Exact dimer ground states of a spin-(½, ½, 1, 1) chain with two dimers per cell

Each cell n ∈ ℤ has spins aₙ, bₙ, cₙ and dₙ of lengths ½, ½, 1 and 1 (ħ = 1), in that order. With Tₙ = aₙ + bₙ and Uₙ = cₙ + dₙ,

H = D + λV, D = Σₙ [0.5 Tₙ² + 0.5 Uₙ²], V = Σₙ [cₙ·Tₙ₊₁ + cₙ·Tₙ + aₙ·Uₙ + bₙ·Uₙ].

Singlets on these dimers have energy 0. Bracket the range −λ₋ ≤ λ ≤ λ₊ in which no state is lower.

Bounds are rounded outwards (lower ones down, upper ones up), but values after ≈ are rounded to the nearest. Percentages come from the printed bounds.

If C is a spin, or a sum of spins, outside a dimer of total spin T, and has length at most ℓ, then −r T²/2 ≤ C·T ≤ ℓ T²/2, with r = 1 for ℓ = ½ and ℓ + 1 otherwise, the triplet being the worst case. H ≥ 0 as long as each dimer's term in D pays for its terms in λV.

For λ > 0, the terms of V, grouped by dimer, obey (cₙ₋₁ + cₙ)·Tₙ ≥ −3 Tₙ²/2 and (aₙ + bₙ)·Uₙ ≥ −2 Uₙ²/2, so λ₊ ≥ 1/3. H is also the sum of the translates of

0.3 T₁² + 0.2 T₂² + 0.5 U₁² + λ[c₁·T₂ + c₁·T₁ + a₁·U₁ + b₁·U₁],

which on a₁…b₂ first turns negative at |λ| = 8/15 for total spin 0, 0.5445 for 1, 0.5345 for 2 and 2.9718 for 3 (and no sooner for any other), so λ₊ ≥ 8/15.

Any state with ⟨λV⟩ < 0 wins once |λ| > ⟨D⟩/|⟨V⟩|. Trial states that gained little or nothing are left out. As a product state that repeats every two cells, couple a₁ with b₁ to a singlet, so that ⟨a₁·b₁⟩ = −3/4; couple d₁ + a₂ (spin 3/2) with c₁ to total spin ½, pointing up, so that ⟨c₁·d₁⟩ = −5/3, ⟨c₁·a₂⟩ = −5/6, ⟨dᶻ₁⟩ = 5/9, ⟨aᶻ₂⟩ = 5/18 and ⟨cᶻ₁⟩ = −1/3; couple b₂ + d₂ (spin 3/2) with c₂ to total spin ½, pointing up, so that ⟨b₂·c₂⟩ = −5/6, ⟨c₂·d₂⟩ = −5/3, ⟨bᶻ₂⟩ = 5/18, ⟨dᶻ₂⟩ = 5/9 and ⟨cᶻ₂⟩ = −1/3. Per cell this has ⟨D⟩ = 121/162 and ⟨V⟩ = −86/81, so λ₊ ≤ 121/172 ≈ 0.7035. The best state of a finite run, with singlets elsewhere, gives λ₊ ≤ 2/3 on a₁…d₁ (total spin 0) and 0.5694 on c₁…d₂ (0). Matrix-product states of bond dimension χ give λ₊ ≤ 1.8013/3.1846 ≤ 0.5657 (χ = 4) and 1.5785/2.8450 ≤ 0.5549 (χ = 8). The shares printed above for a₁…b₂ are rounded, so its optimized bound below is higher. Sharing each term among its copies in a cluster, equally or optimally, gives these lower bounds on λ₊:

best cluster tried of each length | equal shares | optimized | short of 0.5549 by | time
a₁…b₂ | 0.4999 | 0.534 | 3.8% | 0.02 s
a₁…c₂ | 0.353 | 0.534 | 3.8% | 0.05 s
a₁…d₂ | 0.407 | 0.5399 | 2.7% | 0.2 s
a₁…a₃ | 0.407 | 0.5399 | 2.7% | 0.7 s
a₁…b₃ | 0.460 | 0.5463 | 1.5% | 3 s

So 0.5463 ≤ λ₊ ≤ 0.5549. The lower bound comes from the row a₁…b₃, and the upper from the state with χ = 8, by separate certificates that are not printed.

For λ < 0, the terms of −V, grouped by dimer, obey −(cₙ₋₁ + cₙ)·Tₙ ≥ −2 Tₙ²/2 and −(aₙ + bₙ)·Uₙ ≥ −Uₙ²/2, so λ₋ ≥ 1/2. H is also the sum of the translates of

0.25 T₁² + 0.25 T₂² + 0.5 U₁² + λ[c₁·T₂ + c₁·T₁ + a₁·U₁ + b₁·U₁],

which on a₁…b₂ first turns negative at |λ| = 0.8343 for total spin 1, 0.7411 for 2, 0.8098 for 3 and 1.0000 for 4 (and no sooner for any other), so λ₋ ≥ 0.741.

As a product state that repeats every cell, couple c₁ + a₂ (spin 3/2) with d₁ to total spin ½, pointing up, so that ⟨c₁·d₁⟩ = −5/3, ⟨d₁·a₂⟩ = −5/6, ⟨cᶻ₁⟩ = 5/9, ⟨aᶻ₂⟩ = 5/18 and ⟨dᶻ₁⟩ = −1/3; point b₁ up. Per cell this has ⟨D⟩ = 11/9 and ⟨V⟩ = 112/81, so λ₋ ≤ 99/112 ≈ 0.8839. Matrix-product states give λ₋ ≤ 2.3614/2.8536 ≤ 0.8276 (χ = 4), 1.4901/1.9717 ≤ 0.7558 (χ = 8) and 1.4439/1.9147 ≤ 0.7542 (χ = 16). Clusters give these lower bounds on λ₋:

best cluster tried of each length | equal shares | optimized | short of 0.7542 by | time
a₁…b₂ | 0.741 | 0.741 | 1.8% | 0.03 s
d₁…b₃ | 0.741 | 0.741 | 1.8% | 0.04 s
c₁…b₃ | 0.537 | 0.7457 | 1.1% | 0.2 s
b₁…b₃ | 0.593 | 0.7459 | 1.1% | 0.6 s
a₁…b₃ | 0.704 | 0.7473 | 0.91% | 4 s

So 0.7473 ≤ λ₋ ≤ 0.7542. The lower bound comes from the row a₁…b₃, and the upper from the state with χ = 16, by separate certificates that are not printed.